Local energies for hard-core bosons on two squares that share a corner

The bonds ⟨ij⟩ are 1–2, 1–3, 2–4, 3–4, 4–5, 4–6, 5–7, 6–7. N bosons, at most one to a site, have H = Σ [V nᵢnⱼ − t(bᵢ†bⱼ + bⱼ†bᵢ)]. Enclose the lowest eigenvalue E₀ for
  (a) N = 3; t = 1; V = 3
  (b) N = 3; t = 1; V = 4
  (c) N = 3; t = 1; V = −4

Bounds are rounded outwards (lower ones down, upper ones up). Percentages come from the rounded numbers as printed.

(a) No off-diagonal element is positive, so by Perron–Frobenius some ground state is nonnegative and has every symmetry. Up to the site permutations (1 7)(2 5 3 6) and (2 3), the amplitudes (with their weights) are ψ₁ on 1110000 (2), ψ₂ on 1101000 (4), ψ₃ on 1100100 (8), ψ₄ on 1100001 (4), ψ₅ on 1001100 (4), ψ₆ on 1001001 (1), ψ₇ on 1000110 (2), ψ₈ on 0111000 (2), ψ₉ on 0110100 (4), ψ₁₀ on 0101100 (4). The weight w counts the configurations that share an amplitude. H is symmetric for the squared norm Σ wψ², and ⟨H⟩ = Σ wψ(Hψ)/Σ wψ². On the amplitudes, H acts as
  (Hψ)₁ = 6ψ₁ − 2ψ₂
  (Hψ)₂ = −ψ₁ + 6ψ₂ − 2ψ₃ − ψ₈
  (Hψ)₃ = −ψ₂ + 3ψ₃ − ψ₄ − ψ₅ − ψ₉
  (Hψ)₄ = −2ψ₃ + 3ψ₄ − ψ₆ − ψ₇
  (Hψ)₅ = −2ψ₃ + 3ψ₅ − ψ₆ − ψ₇ − 2ψ₁₀
  (Hψ)₆ = −4ψ₄ − 4ψ₅
  (Hψ)₇ = −2ψ₄ − 2ψ₅ − 2ψ₉
  (Hψ)₈ = −2ψ₂ + 6ψ₈ − 2ψ₉
  (Hψ)₉ = −2ψ₃ − ψ₇ − ψ₈ − 2ψ₁₀
  (Hψ)₁₀ = −2ψ₅ − 2ψ₉ + 6ψ₁₀
The row sums are 4, 2, −1, −1, −3, −8, −6, 2, −6, 2, so E₀ ≥ −8 (Gershgorin).

For any positive ψ, the lowest level is a weighted average of the entry-by-entry ratios Hψ/ψ, as the overlap of ψ with that nonnegative ground state shows. So the least ratio is a lower bound (Barta), while ⟨H⟩ is an upper bound. ψ = (1, 1, 1, 2, 2, 4, 3, 1, 2, 1) gives Hψ = (4, 2, −4, −3, −5, −16, −12, 0, −8, −2), with ratios 4, 2, −4, −1.5, −2.5, −4, −4, 0, −4, −2. The least gives E₀ ≥ −4, and ⟨H⟩ = (8 + 8 − 32 − 24 − 40 − 64 − 72 − 64 − 8)/(2 + 4 + 8 + 16 + 16 + 16 + 18 + 2 + 16 + 4) = −48/17 ≤ −2.8235.

ψ = (1, 2, 5, 8, 9, 20, 17, 3, 12, 5) gives Hψ = (2, −2, −16, −23, −30, −68, −58, −10, −40, −12), with ratios of about 2, −1, −3.2, −2.875, −3.33, −3.4, −3.41, −3.33, −3.33, −2.4. The least gives E₀ ≥ −58/17 ≥ −3.4118, and ⟨H⟩ = (4 − 16 − 640 − 736 − 1080 − 1360 − 1972 − 60 − 1920 − 240)/(2 + 16 + 200 + 256 + 324 + 400 + 578 + 18 + 576 + 100) = −802/247 ≤ −3.2469.

Hence −3.4118 ≤ E₀ ≤ −3.2469, a gap of 5.1% of the trial energy's depth below the best unsymmetrized configuration (at 0). Numerically (uncertified) E₀ ≈ −3.2616, so the lower bound has 91% of the slack.

(b) Now
  (Hψ)₁ = 8ψ₁ − 2ψ₂
  (Hψ)₂ = −ψ₁ + 8ψ₂ − 2ψ₃ − ψ₈
  (Hψ)₃ = −ψ₂ + 4ψ₃ − ψ₄ − ψ₅ − ψ₉
  (Hψ)₄ = −2ψ₃ + 4ψ₄ − ψ₆ − ψ₇
  (Hψ)₅ = −2ψ₃ + 4ψ₅ − ψ₆ − ψ₇ − 2ψ₁₀
  (Hψ)₆ = −4ψ₄ − 4ψ₅
  (Hψ)₇ = −2ψ₄ − 2ψ₅ − 2ψ₉
  (Hψ)₈ = −2ψ₂ + 8ψ₈ − 2ψ₉
  (Hψ)₉ = −2ψ₃ − ψ₇ − ψ₈ − 2ψ₁₀
  (Hψ)₁₀ = −2ψ₅ − 2ψ₉ + 8ψ₁₀
The row sums are 6, 4, 0, 0, −2, −8, −6, 4, −6, 4, so E₀ ≥ −8.

ψ = (1, 1, 2, 2, 3, 6, 5, 1, 4, 2) gives Hψ = (6, 2, −2, −7, −7, −20, −18, −2, −14, 2), with ratios of about 6, 2, −1, −3.5, −2.33, −3.33, −3.6, −2, −3.5, 1. The least gives E₀ ≥ −18/5 = −3.6, and ⟨H⟩ = (12 + 8 − 32 − 56 − 84 − 120 − 180 − 4 − 224 + 16)/(2 + 4 + 32 + 16 + 36 + 36 + 50 + 2 + 64 + 16) = −332/129 ≤ −2.5736.

ψ = (1, 1, 3, 5, 6, 15, 13, 2, 9, 3) gives Hψ = (6, −1, −9, −14, −16, −44, −40, −4, −27, −6), with ratios of about 6, −1, −3, −2.8, −2.67, −2.93, −3.08, −2, −3, −2. The least gives E₀ ≥ −40/13 ≥ −3.0770, and ⟨H⟩ = (12 − 4 − 216 − 280 − 384 − 660 − 1040 − 16 − 972 − 72)/(2 + 4 + 72 + 100 + 144 + 225 + 338 + 8 + 324 + 36) = −3632/1253 ≤ −2.8986.

Hence −3.0770 ≤ E₀ ≤ −2.8986, a gap of 6.2% of the trial energy's depth below the best unsymmetrized configuration (at 0). Numerically E₀ ≈ −2.9193, so the lower bound has 88% of the slack.

(c) Now
  (Hψ)₁ = −8ψ₁ − 2ψ₂
  (Hψ)₂ = −ψ₁ − 8ψ₂ − 2ψ₃ − ψ₈
  (Hψ)₃ = −ψ₂ − 4ψ₃ − ψ₄ − ψ₅ − ψ₉
  (Hψ)₄ = −2ψ₃ − 4ψ₄ − ψ₆ − ψ₇
  (Hψ)₅ = −2ψ₃ − 4ψ₅ − ψ₆ − ψ₇ − 2ψ₁₀
  (Hψ)₆ = −4ψ₄ − 4ψ₅
  (Hψ)₇ = −2ψ₄ − 2ψ₅ − 2ψ₉
  (Hψ)₈ = −2ψ₂ − 8ψ₈ − 2ψ₉
  (Hψ)₉ = −2ψ₃ − ψ₇ − ψ₈ − 2ψ₁₀
  (Hψ)₁₀ = −2ψ₅ − 2ψ₉ − 8ψ₁₀
The row sums are −10, −12, −8, −8, −10, −8, −6, −12, −6, −12, so E₀ ≥ −12.

ψ = (5, 6, 2, 2, 3, 2, 2, 6, 2, 4) gives Hψ = (−52, −63, −21, −16, −28, −20, −14, −64, −20, −42), with ratios of about −10.4, −10.5, −10.5, −8, −9.33, −10, −7, −10.67, −10, −10.5. The least gives E₀ ≥ −32/3 ≥ −10.6667, and ⟨H⟩ = (−520 − 1512 − 336 − 128 − 336 − 40 − 56 − 768 − 160 − 672)/(50 + 144 + 32 + 16 + 36 + 4 + 8 + 72 + 16 + 64) = −2264/221 ≤ −10.2443.

ψ = (15, 18, 5, 3, 6, 4, 3, 19, 5, 9) gives Hψ = (−156, −188, −52, −29, −59, −36, −28, −198, −50, −94), with ratios of about −10.4, −10.44, −10.4, −9.67, −9.83, −9, −9.33, −10.42, −10, −10.44. The least gives E₀ ≥ −94/9 ≥ −10.4445, and ⟨H⟩ = (−4680 − 13536 − 2080 − 348 − 1416 − 144 − 168 − 7524 − 1000 − 3384)/(450 + 1296 + 200 + 36 + 144 + 16 + 18 + 722 + 100 + 324) ≤ −10.3690.

Hence −10.4445 ≤ E₀ ≤ −10.3690, a gap of 3.2% of the trial energy's depth below the best unsymmetrized configuration (at −8). Numerically E₀ ≈ −10.3819, so the lower bound has 83% of the slack.